A donor in a flat parabolic dot

The confinement has ω_x = 0.25 and ω_y = 2. In effective atomic units and without spin, H = ½p² + 0.03125x² + 2y² − 1/r. Enclose E, the lowest level with odd parity under x → −x and odd parity under y → −y, in the 2D continuum.

Bounds, including intermediate ones, are rounded outwards (lower ones down, upper ones up). Gaps and percentages come from the printed numbers.

Expanded, H = H₀ − 1/r with H₀ = ½p² + 0.03125x² + 2y². Its normal modes have Ω = 0.25 along x, with one quantum of 0.25 for the odd parity; Ω = 2 along y, with one quantum of 2 for the odd parity. So its spectrum in the sector starts at E₀ = 3.375.

Dropping the harmonic terms leaves the Coulomb level n = 5/2, so E ≥ −2/25. Giving 0.1p² to the attraction puts its level n = 5/2 at −0.08/0.2. Then H₀ − 0.1p² starts at 3.375·√0.8 ≥ 3.0186. Together, E ≥ 2.6186. From above, the trial function r² e^(−λr) with n, abs(m) = 5/2, 2 has ⟨H⟩ = 0.5λ² − 0.4λ + (1365/128)/λ², and λ = 2.3 gives E ≤ 3.7409.

To prove E ≥ ε, show that H − ε has no negative eigenvalue. For a share t of the kinetic energy, write H − ε = [t(p² + λ²)/2 − 1/r] + W. The bracket is diagonal in the Sturmians, which are Coulomb functions with the common exponent λ and ⟨1/r⟩ = 1. Its entries are tλn − 1, with n = radial nodes + |m| + ½, so only the first few are negative. If W ≥ 0, then W ≥ WP(PWP)⁻¹PW for any projector P (Aronszajn), and with P on a few Sturmians that leaves a finite matrix. For one function φ, with w = ⟨s, Wφ⟩ on each Sturmian s, the determinant changes sign, so that one negative eigenvalue is lifted, if ⟨φ, Wφ⟩ + Σw²/(tλn − 1) < 0. Sturmians left out of a table have w = 0.

Take t = 0.134, λ = 2.5 and ε = 2.72. Then H₀ − 0.067p² starts at 3.375·√0.866 ≥ 3.1407. That is at least ε + tλ²/2 = 3.13875, so W ≥ 0. For the single Sturmian φ with n, abs(m) = 5/2, 2,
  Wφ = [5.4125/r − 5.845 + 0.03125x² + 2y²]φ.
The table has each operator's element between s and φ at λ = 1. By scaling, w is their sum with the weights −5.845/2.5 = −2.338, 0.03125/2.5³ = 0.002 and 2/2.5³ = 0.128, plus 5.4125 for s = φ.
s (n, abs(m)) | overlap | x² | y² | w | tλn − 1 | w²/(tλn − 1)
5/2, 2 | 5/2 | 105/8 | 105/8 | 1.274 | −0.1625 | −9.988
7/2, 2 | −√5/2 | −63√5/8 | −63√5/8 | 0.3248 | 0.1725 | 0.6116
9/2, 2 | 0 | 21√15/8 | 21√15/8 | 1.322 | 0.5075 | 3.444
9/2, 4 | 0 | 9√105/8 | −9√105/8 | −1.453 | 0.5075 | 4.160
11/2, 2 | 0 | −3√35/8 | −3√35/8 | −0.2884 | 0.8425 | 0.09872
11/2, 4 | 0 | −3√105/8 | 3√105/8 | 0.4842 | 0.8425 | 0.2783
The last column and ⟨φ, Wφ⟩ = 1.274 add up to −0.12 < 0. That lifts the bracket's only negative entry, so E ≥ 2.72.

Now P takes all Sturmians with n ≤ N. The upper bound is Rayleigh–Ritz's in the same shells, with its own λ, and both are checked in interval arithmetic.
N | functions | λ | t | lower | upper | gap/binding | seconds, given λ
5/2 | 1 | 2.6 | 0.127 | 2.71 | 3.75 | 1.9 | 0.01
7/2 | 2 | 3.5 | 0.082 | 2.73 | 3.53 | 1.5 | 0.009
9/2 | 4 | 2.8 | 0.104 | 2.781 | 3.09 | 0.57 | 0.01
13/2 | 9 | 2.8 | 0.1 | 2.808 | 2.917 | 0.20 | 0.009
17/2 | 16 | 4 | 0.0567 | 2.823 | 2.867 | 0.081 | 0.01
23/2 | 30 | 3 | 0.087 | 2.8333 | 2.8431 | 0.018 | 0.01
31/2 | 56 | 4 | 0.0556 | 2.83490 | 2.83583 | 0.0017 | 0.02
43/2 | 110 | 4 | 0.05559 | 2.8351070 | 2.835127 | 3.7e-5 | 0.08
59/2 | 210 | 5 | 0.03801 | 2.83511174 | 2.83511279 | 1.9e-6 | 0.2
83/2 | 420 | 5 | 0.038 | 2.83511273662 | 2.83511273704 | 7.8e-10 | 0.3
λ and t are only roughly tuned in each row, so a row can do worse than an earlier bound. The binding energy obeys 0.53988726296 ≤ E₀ − E ≤ 0.53988726338, and relative gaps use its lower end. The earlier lower bounds fall short of the best upper one by 540% (free atom), 40% (shared kinetic energy) and 21% (one-function projection).

Keeping only the lowest angular momenta, at N = 43/2 and the same λ, with t searched afresh:
max abs(m) | its weight in ψ at N = 83/2 (uncertified) | lower | upper
2 | 0.6595 | 2.72 | 3.46
4 | 0.2480 | 2.797 | 3.04
6 | 0.0693 | 2.823 | 2.905
8 | 0.0176 | 2.8311 | 2.859
10 | 0.0043 | 2.8338 | 2.8430

The best Ritz function's moments (uncertified), with the first trial's in brackets, are ⟨1/r⟩ ≈ 0.605 (0.920), ⟨x²⟩ ≈ 3.56 (0.992) and ⟨y²⟩ ≈ 0.729 (0.992).

Varying a factor on the confining frequencies:
factor | E₀ | binding at least | at most
0.3 | 1.0125 | 0.32508 | 0.32509
0.7 | 2.3625 | 0.46235 | 0.46237
1 | 3.375 | 0.53988 | 0.53989
1.4 | 4.725 | 0.62684 | 0.62690

The sector's lowest level of H + gy² is concave in g, and its slope is the mean ⟨y²⟩. So the chords between lower bounds at ±g and E ≤ 2.83511273704 enclose that mean.
g | lower at g | lower at −g | mean ≥ | ≤
0.009 | 2.84166437595 | 2.82854681688 | 0.7279 | 0.7296
0.0009 | 2.83576854162 | 2.83445678882 | 0.72867 | 0.72884
0.00009 | 2.83517832355 | 2.83504714827 | 0.728739 | 0.728765